Ground-state phase diagram of the Ising model on the Shastry–Sutherland lattice

The infinite Shastry–Sutherland lattice has sites (1,−2), (−2,−1), (2,1), (−1,2), repeated with periods (6,0) and (0,6), with metric R² = x² + y². Each site has a spin σ = ±1, and H = Σ J σᵢσⱼ + Σ Y σᵢσⱼσₖσₗ, counting each pair once, with couplings labelled by symmetry class. Y acts on every image of the square (1,−2), (−2,−1), (2,1), (−1,2) (1/2 per site).

class | R² | example | pairs per site
1 | 8 | (4,−1) to (2,1) | 1/2
2 | 10 | (2,1) to (−1,2) | 2

Bound the ground-state energy per site, E₀, for all real J₁, J₂ and Y.

With spatial averages C = ⟨σᵢσⱼ⟩ and U = ⟨σᵢσⱼσₖσₗ⟩, the energy per site is E = (1/2)J₁C₁ + 2J₂C₂ + (1/2)YU. An inequality that holds in every state of a small cluster can be averaged over all the cluster's symmetry images. That makes it a linear constraint on these moments in any configuration, periodic or not. Below, a, b, c, … are the values on a cluster's sites, in order, and brackets give the classes of their pairs.

On the triangle a (2,1), b (−1,2), c (1,4) [bc in class 1; ab, ac in 2], ⟨(b+c−a)²⟩ = 3 + 2C₁ − 4C₂ ≥ 1, as the sum is odd, so L₁ = 1 + C₁ − 2C₂ ≥ 0.
On the sites of L₁, (a+b+c)² ≥ 1 gives L₂ = 1 + C₁ + 2C₂ ≥ 0.
On the square a (1,−2), b (−2,−1), c (2,1), d (−1,2), add these lines, whose means follow the arrows:
  −(ab + ac + bd + cd) → −4C₂
  2abcd → 2U
Over 2⁴ states the least sum is −2, so L₃ = 1 − 2C₂ + U ≥ 0.
On the sites of L₃, add:
  ab + ac + bd + cd → 4C₂
  2abcd → 2U
Over 2⁴ states the least sum is −2, so L₄ = 1 + 2C₂ + U ≥ 0.

These, with the obvious 1 − C₁ ≥ 0 and 1 − U ≥ 0, enclose a polytope with 5 vertices. As E is linear, its least value at a vertex bounds E₀ from below.

vertex | k with Lₖ = 0 | C₁ | C₂ | U | E
I | 1, 3 | 1 | 1 | 1 | (J₁ + 4J₂ + Y)/2
II | 2, 4 | 1 | −1 | 1 | (J₁ − 4J₂ + Y)/2
III | 1, 2 | −1 | 0 | 1 | (Y − J₁)/2
IV | 3, 4 | 1 | 0 | −1 | (J₁ − Y)/2
V | 1, 2, 3, 4 | −1 | 0 | −1 | (−J₁ − Y)/2

Periodic structures realize these:
I: σ = +1 everywhere.
II: σ = −1 only where x ≡ 1 mod 2 (4-site cell).
III: σ = −1 only where x ≡ 1 mod 3 (4-site cell).
IV: σ = −1 only where x + y ≡ 1, 5 mod 12 (8-site cell).
V: σ = −1 only at (1,−2), (−2,−1), (2,1), (1,4), with periods (6,6), (6,−6) (8-site cell).

As all 5 are realized, the bound is always exact. A realized vertex is a ground state wherever no adjacent vertex (in brackets) is lower:
I: J₂ ≤ 0 (II), J₁ + 2J₂ ≤ 0 (III), 2J₂ + Y ≤ 0 (IV), J₁ + 2J₂ + Y ≤ 0 (V).
II: J₂ ≥ 0 (I), 2J₂ ≥ J₁ (III), 2J₂ ≥ Y (IV), 2J₂ ≥ J₁ + Y (V).
III: J₁ + 2J₂ ≥ 0 (I), J₁ ≥ 2J₂ (II), Y ≤ 0 (V).
IV: 2J₂ + Y ≥ 0 (I), Y ≥ 2J₂ (II), J₁ ≤ 0 (V).
V: J₁ + 2J₂ + Y ≥ 0 (I), J₁ + Y ≥ 2J₂ (II), Y ≥ 0 (III), J₁ ≥ 0 (IV).

The last table starts from the box in which each moment has its own range, and admits the Lₖ by cluster size. It counts the region's vertices and those that a structure realizes. The searches whose results were kept took 0.4 s.

inequalities | vertices | realized | relative volume
none | 8 | 2 | 3.00
up to 3 sites | 6 | 4 | 1.50
up to 4 sites | 5 | 5 | 1.00